Rydberg blockade on a 16-site patch of the square lattice, at detuning Δ = 2

16 atoms sit on a square grid of spacing 1 (dots are empty):
  .  .  .  1  2
  3  4  5  6  7
  8  9 10 11 12
  . 13 14 15 16
A radius of 1.6 blockades 41 pairs. No such pair may be doubly excited. In units of half the Rabi frequency, H = −Σ σˣᵢ − Δk on the allowed configurations, where k counts excited atoms and Δ = 2. Bound the lowest energy E₀.

Bounds, including those on Hψ/ψ, ⟨k⟩ and the cliques' levels, are rounded outwards (lower ones down, upper ones up). Widths come from the printed bounds.

Keeping the blockade only inside the cliques {1,2,6,7}, {3,4,8}, {5}, {9,10,13,14}, {11,12,15,16} enlarges the space, which can only lower the energy. Each clique is then a superatom whose drive grows as √size, with lowest level −(2 + √(4 + 4×4))/2 > −3.237, −(2 + √(4 + 4×3))/2 = −3 and −(2 + √(4 + 4×1))/2 > −2.415, so E₀ ≥ −3×3.237 − 3 − 2.415 = −15.126.

Off-diagonal elements are ≤ 0, so E₀ ≥ min Hψ/ψ for any ψ > 0 (Barta). The N(k) configurations with k excitations leave at most F(k) atoms free to be excited. Take ψ = 0.95ᵏ. Then Hψ/ψ (last column) is lowest for an excited set that leaves the most free:
k | N | such a set | its free atoms | F | −k/0.95 − 2k − 0.95F ≥
0 | 1 | {} | {1…16} | 16 | −15.2
1 | 16 | {2} | {3,4,5,8…16} | 12 | −14.46
2 | 79 | {3,13} | {1,2,5,6,7,11,12,15,16} | 9 | −14.66
3 | 142 | {2,3,5} | {12…16} | 5 | −13.91
4 | 83 | {2,3,5,13} | {12,15,16} | 3 | −15.07
5 | 11 | {2,3,5,12,13} | {} | 0 | −15.27
So this ψ gives E₀ ≥ −15.27. From above, ψ = 1.5ᵏ weights the rows by N×2.25ᵏ ≈ 1, 36, 400, 1617, 2127, 634. The unrounded weights give ⟨k⟩ ≥ 3.606, so E₀ ≤ −(2 + 2/1.5)⟨k⟩ ≤ −12.02.

Now let ψ be any function of k. Barta gives E₀ ≥ −14.74 if every ratio r(k) = ψ(k+1)/ψ(k) has F(k)r(k) ≤ 14.74 − 2k − k/r(k−1). Rounding each down:
  r(0) = 14.74/16 → 0.921
  r(1) = (14.74 − 2 − 1/0.921)/12 → 0.971
  r(2) = (14.74 − 4 − 2/0.971)/9 → 0.964
  r(3) = (14.74 − 6 − 3/0.964)/5 → 1.125
  r(4) = (14.74 − 8 − 4/1.125)/3 → 1.061
and finally 14.74 − 10 − 5/1.061 ≈ 0.027 ≥ 0. This is a tridiagonal eigenproblem with squared off-diagonals (k+1)F(k) = 16, 24, 27, 20, 15. Rayleigh's upper bound replaces F(k) by its mean (k+1)N(k+1)/N(k), giving 16, 2²×79/16 ≈ 19.8, 3²×142/79 ≈ 16.2, 4²×83/142 ≈ 9.35, 5²×11/83 ≈ 3.31.

Barta's and Rayleigh's bounds, each optimized separately, with parameters counted after symmetry and widths relative to the 3.1581 that driving provably gains below −10:
  ψ(k), from the two tridiagonal eigenvalues (5 parameters): [−14.7312, −12.1940], 80%
  a factor per excited atom (16 parameters): [−14.2121, −13.0961], 35%
  × a function of k (20 parameters): [−13.8299, −13.1014], 23%
  × a factor per free atom (33 parameters, 0.1 s): [−13.3273, −13.1524], 5.5%
  × pair factors at distance 2 in the blockade graph (69 parameters, 0.4 s): [−13.2588, −13.1546], 3.3%
  eigenvector (all 332 configurations): [−13.1582, −13.1581]

Elsewhere ψ(k) gives [−3.34, −3.11] at Δ = −4, [−8.51, −7.03] at Δ = 0 and [−100.75, −100.16] at Δ = 20. For large Δ the ends approach −5Δ − 15/Δ and −5Δ − 3.31/Δ.